Bounds at every coupling for a Coulomb-plus-linear potential in five dimensions

A particle in five dimensions has H = −∇² + V with V = −1/r + gr (ħ²/2m = 1). E₀ is its lowest energy with angular momentum ℓ = 3. Enclose E₀ for every g > 0 between two values of a single function.

Bounds are rounded outwards (lower ones down, upper ones up). Percentage gaps come from the rounded numbers as printed.

Writing ψ = r³Yf(r), with Y a spherical harmonic, makes f a radial function in 11 dimensions, with ∇²f = f″ + 10f′/r and weight r¹⁰.

With s = 1/⟨1/r⟩, the square ‖f′ + af‖² ≥ 0 at the best a puts the kinetic energy at or above 25/s², and ⟨r⟩ ≥ s. So E₀ ≥ ε(g), the minimum of Φ(s) = gs − 1/s + 25/s². Setting Φ′ = 0 gives
  g = 50/s³ − 1/s² and ε = 75/s² − 2/s
which is the global minimum, as Φ(t) − ε = (t − s)²[25/s² + gt]/t².

The state f = e^(−ar) with a = 5/s saturates the first inequality, but has ⟨r⟩ = 11/(2a) = 11s/10. So ε(g) ≤ E₀ ≤ ε(11g/10), and as g → ∞ the ratio of the bounds tends to (11/10)^(2/3) ≈ 1.07. At g = 1/10, 1 and 10, Φ is least near s = 7.517, 3.594 and 1.690, and at 11/10 times those couplings near 7.295, 3.484 and 1.638.

At three couplings, the last bounds on E₀ and their gap as a share of the kinetic energy are
g | lower | upper | numerical (uncertified) | kinetic energy (uncertified) | gap
1/10 | 1.061 | 1.136 | 1.118 | 0.462 | 16%
1 | 5.25 | 5.61 | 5.52 | 2.03 | 18%
10 | 25.06 | 26.73 | 26.30 | 9.17 | 18%